Stretching zero-point energy of (trifluoromethyl)phosphine

Consider the 6 bonds of (trifluoromethyl)phosphine (SMILES FC(F)(F)P), leaving out all other motion: 1 is C–F (1.342 Å, a = 2.15 Å⁻¹); 2 and 3 are C–F (1.343 Å, a = 2.13 Å⁻¹); 4 is C–P (1.900 Å, a = 1.53 Å⁻¹); 5 and 6 are P–H (1.427 Å, a = 1.62 Å⁻¹). With Δrᵢ a bond's extension and aᵢ its Morse parameter, let xᵢ = aᵢΔrᵢ ∈ ℝ, pᵢ = −i∂/∂xᵢ and yᵢ = 1 − exp(−xᵢ). Wilson's kinetic matrix and B3LYP/def2-SVP force constants, rounded and without couplings under 0.4%, give symmetric matrices g and f. In cm⁻¹, H = p·gp + y·fy, with

p·gp = 10.6p₁² + 10.4(p₂² + p₃²) + 4.56p₄² + 45.3(p₅² + p₆²) − 3.8(p₁p₂ + p₁p₃ + p₁p₄) − 3.9p₂p₃ − 3.1(p₂p₄ + p₃p₄) − 0.16(p₄p₅ + p₄p₆),
y·fy = 33300y₁² + 34300(y₂² + y₃²) + 29000y₄² + 31900(y₅² + y₆²) + 9100(y₁y₂ + y₁y₃) + 4400y₁y₄ + 9200y₂y₃ + 4700(y₂y₄ + y₃y₄) + 300(y₂y₆ + y₃y₅) − 400(y₄y₅ + y₄y₆).

Bound its lowest eigenvalue E. All claims are about this model, not about experiment.

Bounds, including any figure marked "at least", are rounded outwards (lower ones down, upper ones up); within lower bounds, ε and d·η/2 are rounded up, and the bonds' energies down. The percentages below come from the printed numbers.

Uncoupled, each bond would be a Morse oscillator with energy √(gᵢᵢfᵢᵢ) − gᵢᵢ/4, in all 591.471 + 2·594.660 + 362.508 + 2·1190.786 = 4524.871. Since |2gᵢⱼpᵢpⱼ| ≤ ε(gᵢᵢpᵢ² + gⱼⱼpⱼ²) for ε = |gᵢⱼ|/√(gᵢᵢgⱼⱼ), and likewise for f, paying for the cross terms leaves the shares (0.364, 0.405, 0.405, 0.262, 0.994, 0.994) of the gᵢᵢ and (0.659, 0.65, 0.65, 0.765, 0.988, 0.988) of the fᵢᵢ. So E ≥ 290.01 + 2·305.38 + 162.5 + 2·1180.02 = 3423.31, and with one quantum in bond 4 the next level is at least 3746.53.

Completing a square with any vector field F(x) gives p·gp ≥ div F − F·g⁻¹F. Take F = N(y − η) for a matrix N with diagonal d, so that div F = Σdᵢ(1 − yᵢ), and put η = f⁻¹d/2. What remains is a quadratic form, and

E ≥ tr N − d·η/2 whenever f − Nᵀg⁻¹N ⪰ 0.

For N = diag(428, 445.3, 445.3, 187.2, 1199.2, 1199.2) that matrix has the pivots 10600, 8730, 5960, 2170, 76.3, 0.0482, and E ≥ 3904.2 − 26.00. The choice N = √(gf) makes the matrix vanish. Its trace is half the sum of the harmonic frequencies 592.9, 1107.8, 1202.8, 1211.3, 2404.2, 2404.3, which before their rounding is at least 4461.64. It has d = (571.09, 575.62, 575.62, 335.10, 1202.11, 1202.11) and η = (0.00656, 0.00629, 0.00629, 0.00452, 0.0188, 0.0188), whose unrounded values give d·η/2 ≤ 28.90.

From above, take the product of exp(−bᵢ(1 − mᵢ)xᵢ + bᵢyᵢ), with b = (56.05, 57.43, 57.43, 79.75, 26.54, 26.54) and means ⟨y⟩ = m = (0.00681, 0.00651, 0.00651, 0.00496, 0.0188, 0.0188). Its energy is 2249.01 (kinetic) + 2248.67 (variances) + 29.36 (m·fm). Ritz's method multiplies it by polynomials in y. Each distance below is to the best opposite bound, 4432.74 or 4433.09, relative to the anharmonic correction 28.90.

method | bound | distance | time
N diagonal | ≥ 3878.20 | 1920% | 40 ms
N on bonds that meet (24 entries) | ≥ 4426.0 | 25% | 50 ms
N full (36 entries) | ≥ 4432.74 | 1.2% | 9 ms
degree 0 (1 function) | ≤ 4527.1 | 327% | 50 ms
degree 2 (28 functions) | ≤ 4443.8 | 38% | 50 ms
degree 4 (210 functions) | ≤ 4434.5 | 6.1% | 70 ms
degree 6 (924 functions) | ≤ 4433.26 | 1.8% | 100 ms
degree 8 (3003 functions) | ≤ 4433.09 | 1.2% | 200 ms

Temple's inequality cannot start, since 3746.53 is 687 below the trial energy. So 4432.74 ≤ E ≤ 4433.09 for (trifluoromethyl)phosphine, and the uncoupled value is too high by at least 91.

Forcing some entries of N to zero, and maximizing its trace again, shows what the 5 kinds of pair with the largest |NᵢⱼNⱼᵢ| are worth; the loss is the fall in the lower bound. Couplings are relative to the geometric mean of the diagonal, and the correlation of the y's is the Ritz state's.

pairs | bonds | in g | in f | correlation | loss
(1,4) | C–F, C–P | −0.273 | 0.071 | −0.172 | 120
(2,4) (3,4) | C–F, C–P | −0.225 | 0.075 | −0.150 | 140
(2,3) | C–F, C–F | −0.188 | 0.134 | −0.154 | 49
(1,2) (1,3) | C–F, C–F | −0.181 | 0.135 | −0.152 | 73
(4,5) (4,6) | C–P, P–H | −0.006 | −0.007 | 0.001 | 1.6

For other masses, recalculate the full N, and the Ritz value at degree 8 with b and m adapted to the new g. A deuteron on bond 5 makes g₅₅ = 23.37 and 4099.54 ≤ E ≤ 4099.89.

Gaps and ratios use the printed bounds unless stated. Intermediate decimals and uncertified values are each rounded from full precision. The final lower bound is that of the full N, kept to eight decimals.